N-representability conditions along a potential curve: starting from two C–H σ bonds of the cation CC[NH3+]

We compare three geometries.
A. The cation C₂H₈N⁺ (SMILES CC[NH3+], with its heavy atoms numbered from the left). Bond lengths in Å: C2–H7, C2–H8 1.09.
B. The cation C₂H₈N⁺, with its C2–H7 and C2–H8 bonds stretched from 1.09 to 1.50 Å.
C. The cation C₂H₈N⁺, with its C2–H7 and C2–H8 bonds stretched from 1.09 to 2.15 Å.

We keep 4 electrons in 4 localized RHF/def2-SVP orbitals, and freeze the other 22. Filled in the mean field: 1 = σ(C2–H7), 2 = σ(C2–H8). Empty: 3 = σ*(C2–H7), 4 = σ*(C2–H8).

H = Σ h_pq E_pq + ½ Σ (pq|rs)(E_pq E_rs − δ_qr E_ps), where E_pq = a_p†a_q + b_p†b_q, and a and b annihilate up and down electrons. Our bounds are for this finite model, defined by these rounded integrals, with h_pq = h_qp, (pq|rs) = (qp|rs) = (rs|pq) and all others zero. Repulsion integrals under 15 were replaced by their mean field. All energies are in millihartree. H leaves out the nuclear repulsion and the frozen electrons' energy, which change with the geometry, so only the gaps can be compared between geometries. Each integral is given at A/B/C.
h11 = −2411/−2020/−1639, h22 = −2411/−2020/−1639, h33 = −1525/−1525/−1412, h44 = −1525/−1525/−1412, h12 = −138/−113/−121, h13 = −177/−181/−195, h14 = −53/−53/−21, h23 = −53/−53/−21, h24 = −177/−181/−195, h34 = −4/−25/−43
(11|11) = 709/585/464, (11|22) = 414/346/292, (11|33) = 640/555/459, (11|44) = 418/350/290, (22|22) = 709/585/464, (22|33) = 418/350/290, (22|44) = 640/555/459, (33|33) = 634/573/491, (33|44) = 422/356/291, (44|44) = 634/573/491
(12|12) = 17/0/20, (13|13) = 154/160/163, (14|14) = 20/16/19, (23|23) = 20/16/19, (24|24) = 154/160/163, (34|34) = 20/17/20
(11|12) = 19/18/27, (11|13) = 0/0/22, (11|14) = 0/0/−17, (11|23) = 26/27/35, (11|24) = 97/91/87, (22|12) = 19/18/27, (22|13) = 97/91/87, (22|14) = 26/27/35, (22|23) = 0/0/−17, (22|24) = 0/0/22, (33|12) = 0/0/17, (33|14) = 0/0/−22, (33|23) = 19/22/32, (33|24) = 101/98/92, (44|12) = 0/0/17, (44|13) = 101/98/92, (44|14) = 19/22/32, (44|23) = 0/0/−22
(12|13) = 0/0/31, (12|14) = 16/0/0, (12|23) = 16/0/0, (12|24) = 0/0/31, (13|24) = 42/47/47, (13|34) = 0/0/−28, (14|34) = 17/0/0, (23|34) = 17/0/0, (24|34) = 0/0/−28

We want one set of conditions that bounds the energy E of the lowest singlet well at all three geometries. Which are needed where? The variational 2-RDM (two-electron reduced density matrix) lower bound, or bootstrap, is a semidefinite program. Its unknowns are the one- and two-body moments (expectation values), and it minimizes ⟨H⟩ under conditions that the true state meets. The moments that it finds, the minimizer, need not be those of any state. They can be taken real, and averaged over spin rotations. We start with the sum rules ⟨N⟩ = 4, ⟨E_pq N⟩ = 4⟨E_pq⟩ and ⟨S²⟩ = 0, and with ⟨O†O⟩ ≥ 0 for every O that removes two electrons (the P condition), adds two (Q) or moves one (G). At each step we try further conditions, going on to larger ones, up to a limit, if none gains much. We shortlist them by their results, and from that list keep the cheapest that lowers the largest gap at least three quarters as much as the best.

For orbital 1, say, α1 = a1†a1, β1 = b1†b1, α1′ = 1 − α1, n1 = E11, and m1 = 2 − n1. Numbers are computed in floating point unless they are called proved. Proved bounds are rounded outwards. Unproved energies and gains can be off by 1 in their last digit, as we round them so that they add up. Working uses the printed numbers, an expectation value given without working uses the unrounded moments, and a 0 may be a small number rounded.

The upper bounds come from trial states. Their main configurations are given as the number of electrons in each orbital, with their weights rounded down.
At A, the lowest singlet eigenvector is at −6634.531, with 2200 98.3%, 0220 0.76%, 2002 0.76%, 1111 0.12%.
At B, the lowest singlet eigenvector is at −5582.182, with 2200 94.7%, 0220 2.4%, 2002 2.4%, 1111 0.24%, 0022 0.07%, 1120 0.04%.
At C, the lowest singlet eigenvector is at −4610.861, with 2200 80.5%, 0220 8.4%, 2002 8.4%, 0022 0.87%, 2110 0.38%, 1201 0.38%.

Step 1. P, Q and G leave gaps of 0.586, 1.035 and 2.823.

We look at A. We show a few of the moments, rounded, in units of 10⁻⁴. We mostly pick ones that differ a lot from the trial state's, or that a test below depends on.
moment | meaning | trial state | minimizer
m1m2 | holes in σ(C2–H7) times holes in σ(C2–H8) | 17 | 50
m1n4 | holes in σ(C2–H7) times electrons in σ*(C2–H8) | 20 | 52
m2n4 | holes in σ(C2–H8) times electrons in σ*(C2–H8) | 325 | 337
n3n4 | electrons in σ*(C2–H7) times electrons in σ*(C2–H8) | 15 | 49
E21² | a pair from σ(C2–H7) to σ(C2–H8) | 27 | 73
E32² | a pair from σ(C2–H8) to σ*(C2–H7) | −156 | −412
E41² | a pair from σ(C2–H7) to σ*(C2–H8) | −156 | −412
Against the trial state, the minimizer changes the terms of H that move no electrons by +0.54. Among the others, it saves most on moving a pair from σ(C2–H7) to σ*(C2–H8) (−0.51), then a pair from σ(C2–H8) to σ*(C2–H7) (−0.51), then two electrons from σ(C2–H7) and σ(C2–H8) to σ*(C2–H7) and σ*(C2–H8) (−0.23).
With K = n3 + n4 electrons excited, ⟨K(K − 1)⟩/⟨K⟩ would be 1 for double excitations alone. It is 1.02 in the trial state and 1.23 in the minimizer, whose excitations come in larger bunches.

To find the numbered tests, we scan thousands of simple inequalities at the minimizer, and pick a few that it breaks, favouring short ones with a large estimated gain.

Erdahl's T1 condition is ⟨O†O + OO†⟩ ≥ 0 for any sum O of products of three annihilators. The three-body terms cancel.
(1) This tests the amplitude for moving a pair from σ(C2–H7) to σ(C2–H8) with the T1 operators u = a2b2a4 and v = a1b1a4, writing (u,v) for ⟨u†v + vu†⟩.
(u,u) = ⟨α2β2α4 + α2′β2′α4′⟩ = ⟨α4 + α2′β2′ − α2′α4 − β2′α4⟩ = 87 + 82 − 87 − 82 = 0
(v,v) = ⟨α1β1α4 + α1′β1′α4′⟩ = ⟨α4 + α1′β1′ − α1′α4 − β1′α4⟩ = 87 + 82 − 13 − 13 = 143
(u,v) = ⟨a2†b2†b1a1⟩ = 36
For O = 6u − v, (O,O) = 36(0) + 143 − 12(36) = −289, which is impossible. The trial state gives 36.

We look at B.
moment | meaning | trial state | minimizer
m1m2 | holes in σ(C2–H7) times holes in σ(C2–H8) | 63 | 116
m1n3 | holes in σ(C2–H7) times electrons in σ*(C2–H7) | 1030 | 1062
n3n4 | electrons in σ*(C2–H7) times electrons in σ*(C2–H8) | 54 | 111
E21² | a pair from σ(C2–H7) to σ(C2–H8) | 66 | 188
E31E42 | electrons from σ(C2–H7) to σ*(C2–H7) and from σ(C2–H8) to σ*(C2–H8) | −980 | −1100
Against the trial state, the minimizer changes the terms of H that move no electrons by +1.25. Among the others, it saves most on moving two electrons from σ(C2–H7) and σ(C2–H8) to σ*(C2–H7) and σ*(C2–H8) (−1.12), then a pair from σ(C2–H7) to σ*(C2–H8) (−0.62), then a pair from σ(C2–H8) to σ*(C2–H7) (−0.62).

(2) This tests the amplitude for moving a pair from σ(C2–H7) to σ(C2–H8) with the T1 operators u = a1b1a3 and v = a2b2a3.
(u,u) = ⟨α1β1α3 + α1′β1′α3′⟩ = ⟨α3 + α1′β1′ − α1′α3 − β1′α3⟩ = 274 + 260 − 271 − 261 = 2
(v,v) = ⟨α2β2α3 + α2′β2′α3′⟩ = ⟨α3 + α2′β2′ − α2′α3 − β2′α3⟩ = 274 + 260 − 30 − 31 = 473
(u,v) = ⟨a2†b2†b1a1⟩ = 94
For O = 7u − v, (O,O) = 49(2) + 473 − 14(94) = −745, which is impossible. The trial state gives 146.

We look at C.
moment | meaning | trial state | minimizer
m1n4 | holes in σ(C2–H7) times electrons in σ*(C2–H8) | 520 | 1006
m2n3 | holes in σ(C2–H8) times electrons in σ*(C2–H7) | 520 | 1006
E41 | an electron from σ(C2–H7) to σ*(C2–H8) | −739 | −866
E12E43 | electrons from σ(C2–H8) to σ(C2–H7) and from σ*(C2–H7) to σ*(C2–H8) | −461 | −1034
E31E42 | electrons from σ(C2–H7) to σ*(C2–H7) and from σ(C2–H8) to σ*(C2–H8) | −928 | −1420
Against the trial state, the minimizer changes the terms of H that move no electrons by +4.23. Among the others, it saves most on moving two electrons from σ(C2–H7) and σ(C2–H8) to σ*(C2–H7) and σ*(C2–H8) (−4.62), then an electron from σ(C2–H7) to σ*(C2–H8) (−1.79), then an electron from σ(C2–H8) to σ*(C2–H7) (−1.79).
⟨K(K − 1)⟩/⟨K⟩ is 1.39, against 1.18 in the trial state.

(3) This tests the amplitude for moving two electrons from σ(C2–H8) to σ(C2–H7) and σ*(C2–H8) with the T1 operators u = a1a3b4, v = b1a2a4 and w = a2b2a3.
(u,u) = ⟨α1α3β4 + α1′α3′β4′⟩ = ⟨α1′ − α1′α3 − α1′β4 + α3β4⟩ = 1026 − 989 − 248 + 237 = 26
(v,v) = ⟨β1α2α4 + β1′α2′α4′⟩ = ⟨α4 + β1′α2′ − β1′α4 − α2′α4⟩ = 1026 + 236 − 248 − 989 = 25
(w,w) = ⟨α2β2α3 + α2′β2′α3′⟩ = ⟨α3 + α2′β2′ − α2′α3 − β2′α3⟩ = 1026 + 973 − 255 − 248 = 1496
(u,v) = 0
(u,w) = ⟨−a1†b4†b2a2⟩ = 235
(v,w) = ⟨−a4†b1†b2a3⟩ = 200
For O = 5u + 4v − w, (O,O) = 25(26) + 16(25) + 1496 + 40(0) − 10(235) − 8(200) = −1404, which is impossible. The trial state gives 656. Mixing in 1404/2060 ≈ 68% of the trial state would repair it, so alone it can close at most that much of the gap.

T2 is like T1, but for products of a creator followed by two annihilators. Braces limit O to some orbitals. Three sets in braces give the orbitals for each of O's three factors. Doublet or quartet limits O to that spin. We can ask that a few orbitals have a positive reduced density matrix, with only the electron numbers and spins that the other orbitals can complete. Its higher moments are new unknowns, shared with any other condition on those orbitals.
A condition's cost is its number of Lagrange multipliers: one for an equation or inequality, and r(r + 1)/2 for each spin block with r rows, which makes 424 for P, Q and G. Its gain is the rise in the bound when we add it and solve again.
To search for good orbitals for a type of condition, we estimate the gains of many choices at one geometry, solve with up to three of the most promising, and list the best at that geometry. Other candidates may just take the orbitals of a numbered test. In all we solve with 23 conditions, and list 12.
condition | cost | gain at A | gain at B | gain at C | largest gap
(3) alone | 1 | 0.000 | 0.000 | 0.290 | 2.533
(1) with any coefficients | 3 | 0.329 | 0.343 | 0.000 | 2.823
(2) with any coefficients | 3 | 0.329 | 0.343 | 0.000 | 2.823
(3) with any coefficients | 6 | 0.000 | 0.000 | 0.305 | 2.518
T1 on {4}{1,2}{1,2} | 11 | 0.330 | 0.350 | 0.000 | 2.823
T1 on {3}{1,2}{1,2} | 11 | 0.330 | 0.350 | 0.000 | 2.823
density matrix of {1,4} | 15 | 0.000 | 0.000 | 0.034 | 2.789
doublet T2 on {2}†{2}{1,3,4} | 21 | 0.000 | 0.000 | 0.019 | 2.804
T1 on {1}{3,4}{1,3,4} | 22 | 0.294 | 0.235 | 0.082 | 2.741
T1 on {1,2,3} | 37 | 0.396 | 0.470 | 0.400 | 2.423
quartet T2 on {2,3,4} | 45 | 0.277 | 0.208 | 0.654 | 2.169
T1 on {2}{1,4}{1,2,3} | 51 | 0.023 | 0.054 | 0.701 | 2.122
We keep quartet T2 on {2,3,4}, and the gaps become 0.309, 0.827 and 2.169.

Step 2. The largest gap is at C.
moment | meaning | trial state | minimizer
m1n4 | holes in σ(C2–H7) times electrons in σ*(C2–H8) | 520 | 814
m2n3 | holes in σ(C2–H8) times electrons in σ*(C2–H7) | 520 | 823
E41 | an electron from σ(C2–H7) to σ*(C2–H8) | −739 | −809
E31E42 | electrons from σ(C2–H7) to σ*(C2–H7) and from σ(C2–H8) to σ*(C2–H8) | −928 | −1369
E31E43 | electrons from σ(C2–H7) to σ*(C2–H7) and from σ*(C2–H7) to σ*(C2–H8) | 21 | 127

(4) This tests the amplitude for moving an electron from σ(C2–H7) to σ*(C2–H8) with the T1 operators u = a1a2b3, v = a2a3b4 and w = a2b3a4.
(u,u) = ⟨α1α2β3 + α1′α2′β3′⟩ = ⟨β3 + α1′α2′ − α1′β3 − α2′β3⟩ = 1018 + 178 − 954 − 194 = 48
(v,v) = ⟨α2α3β4 + α2′α3′β4′⟩ = ⟨α2′ − α2′α3 − α2′β4 + α3β4⟩ = 1024 − 217 − 962 + 186 = 31
(w,w) = ⟨α2β3α4 + α2′β3′α4′⟩ = ⟨α2′ − α2′β3 − α2′α4 + β3α4⟩ = 1024 − 194 − 985 + 186 = 31
(u,v) = ⟨−a3†b4†b3a1⟩ = −56
(u,w) = ⟨−a4†a1α2′ + a4†a1β3⟩ = −(−7) + 49 = 56
(v,w) = ⟨−a3†b4†b3a4⟩ = −7
For O = 3u + 2v − 2w, (O,O) = 9(48) + 4(31) + 4(31) + 12(−56) − 12(56) − 8(−7) = −608, which is impossible. The trial state gives 132. So alone it can close at most 608/740 ≈ 82% of the gap.

We solve with 16 conditions, and list 9.
condition | cost | gain at A | gain at B | gain at C | largest gap
(4) alone | 1 | 0.000 | 0.000 | 0.151 | 2.018
(4) with any coefficients | 6 | 0.025 | 0.006 | 0.153 | 2.016
density matrix of {1,3} | 15 | 0.033 | 0.011 | 0.000 | 2.169
density matrix of {1,4} | 15 | 0.000 | 0.000 | 0.006 | 2.163
T1 on {1,3,4} | 37 | 0.074 | 0.092 | 0.199 | 1.970
quartet T2 on {1,3,4} | 45 | 0.054 | 0.036 | 0.343 | 1.826
doublet T2 on {1,4}†{3}{1,3,4} | 55 | 0.000 | 0.000 | 0.103 | 2.066
density matrix of {1,2,4} | 78 | 0.215 | 0.409 | 0.527 | 1.642
quartet T2 on {1,2,3,4}†{1,4}{3,4} | 78 | 0.204 | 0.373 | 0.528 | 1.641
We keep quartet T2 on {1,2,3,4}†{1,4}{3,4}, and the gaps become 0.105, 0.454 and 1.641.

Step 3. The largest gap is at C.
moment | meaning | trial state | minimizer
m1n4 | holes in σ(C2–H7) times electrons in σ*(C2–H8) | 520 | 810
m2n3 | holes in σ(C2–H8) times electrons in σ*(C2–H7) | 520 | 825
E31 | an electron from σ(C2–H7) to σ*(C2–H7) | −196 | −212
E21E31 | electrons from σ(C2–H7) to σ(C2–H8) and from σ(C2–H7) to σ*(C2–H7) | −405 | −452
E31E42 | electrons from σ(C2–H7) to σ*(C2–H7) and from σ(C2–H8) to σ*(C2–H8) | −928 | −1230

(5) This tests the amplitude for moving two electrons from σ(C2–H7) to σ(C2–H8) and σ*(C2–H7) with the T1 operators u = a2b3a4, v = a2b2a4 and w = a1b1a4.
(u,u) = ⟨α2β3α4 + α2′β3′α4′⟩ = ⟨α2′ − α2′β3 − α2′α4 + β3α4⟩ = 1020 − 194 − 974 + 187 = 39
(v,v) = ⟨α2β2α4 + α2′β2′α4′⟩ = ⟨α4 + α2′β2′ − α2′α4 − β2′α4⟩ = 1019 + 957 − 974 − 955 = 47
(w,w) = ⟨α1β1α4 + α1′β1′α4′⟩ = ⟨α4 + α1′β1′ − α1′α4 − β1′α4⟩ = 1019 + 962 − 216 − 189 = 1576
(u,v) = ⟨−b3†b2α2′ + b3†b2α4⟩ = −25 + 40 = 15
(u,w) = ⟨a2†b3†b1a1⟩ = −226
(v,w) = ⟨a2†b2†b1a1⟩ = 78
For O = 6u − 3v + w, (O,O) = 36(39) + 9(47) + 1576 − 36(15) + 12(−226) − 6(78) = −317, which is impossible. The trial state gives 414. So alone it can close at most 317/731 ≈ 43% of the gap.

We solve with 8 conditions, and list 5.
condition | cost | gain at A | gain at B | gain at C | largest gap
(5) alone | 1 | 0.000 | 0.000 | 0.031 | 1.610
T1 on {4}{1,2}{1,2,3} | 42 | 0.010 | 0.041 | 0.067 | 1.574
quartet T2 on {1,2,3,4}†{1,3}{2,3} | 78 | 0.044 | 0.152 | 0.543 | 1.098
T1 on {2,3}{2,4}{1,3,4} | 130 | 0.062 | 0.291 | 0.915 | 0.726
doublet T2 on {1,3}†{2,4}{1,2,4} | 136 | 0.000 | 0.000 | 0.018 | 1.623
We keep T1 on {2,3}{2,4}{1,3,4}, and the gaps become 0.043, 0.163 and 0.726.

Step 4. The largest gap is at C.
moment | meaning | trial state | minimizer
m1n4 | holes in σ(C2–H7) times electrons in σ*(C2–H8) | 520 | 913
m2n3 | holes in σ(C2–H8) times electrons in σ*(C2–H7) | 520 | 906
n3n4 | electrons in σ*(C2–H7) times electrons in σ*(C2–H8) | 448 | 823
E32 | an electron from σ(C2–H8) to σ*(C2–H7) | −739 | −832
E31E42 | electrons from σ(C2–H7) to σ*(C2–H7) and from σ(C2–H8) to σ*(C2–H8) | −928 | −1079

T2′ extends T2 by letting each of its two squares add its own single annihilators, on any of the same orbitals, to O.
We solve with 9 conditions, and list 4.
condition | cost | gain at A | gain at B | gain at C | largest gap
density matrix of {1,2} | 15 | 0.000 | 0.000 | 0.000 | 0.726
all of T1 | 220 | 0.013 | 0.052 | 0.303 | 0.423
T2 on {1,4}†{2,4}{1,3,4} | 308 | 0.002 | 0.009 | 0.213 | 0.513
T2′ on {1,4}†{1,3}{2,4} | 336 | 0.002 | 0.008 | 0.200 | 0.526
We keep all of T1, and the gaps become 0.030, 0.111 and 0.423.

Step 5. The largest gap is at C.
moment | meaning | trial state | minimizer
m1n4 | holes in σ(C2–H7) times electrons in σ*(C2–H8) | 520 | 669
m2n3 | holes in σ(C2–H8) times electrons in σ*(C2–H7) | 520 | 669
n3n4 | electrons in σ*(C2–H7) times electrons in σ*(C2–H8) | 448 | 592
E41 | an electron from σ(C2–H7) to σ*(C2–H8) | −739 | −818
E41E32 | electrons from σ(C2–H7) to σ*(C2–H8) and from σ(C2–H8) to σ*(C2–H7) | 48 | −109

We solve with 6 conditions, and list 2.
condition | cost | gain at A | gain at B | gain at C | largest gap
density matrix of {1,2,3} | 78 | 0.001 | 0.000 | 0.045 | 0.378
T2′ on {1,2,3,4}†{1,2}{1,2,3,4} | 1806 | 0.026 | 0.077 | 0.266 | 0.157
We keep T2′ on {1,2,3,4}†{1,2}{1,2,3,4}, and the gaps become 0.004, 0.034 and 0.157.

The non-parallelity error, the largest gap less the smallest, has gone from 2.237 to 0.153. For comparison, P, Q and G would leave 0.030, 0.111 and 0.423 with all of T1 at a cost of 220, or 0.000, 0.003 and 0.083 with all of T2′ at a cost of 2928.

For the conditions that we kept, the Lagrange multipliers write H as a constant plus terms with nonnegative expectation values (a sum-of-squares certificate, too long to print). Rounding them and the trial states, checking in exact arithmetic and rounding the result outwards proves −6634.535 ≤ E(A) ≤ −6634.530, −5582.216 ≤ E(B) ≤ −5582.181 and −4611.018 ≤ E(C) ≤ −4610.860.
Evaluating the certificate in the trial state shows where the remaining gap at C is, rounded so as to add up: 0.001 in P, 0.042 in Q, 0.095 in G, 0.005 in all of T1 and 0.014 in T2′ on {1,2,3,4}†{1,2}{1,2,3,4}. The other conditions have under 0.001 each.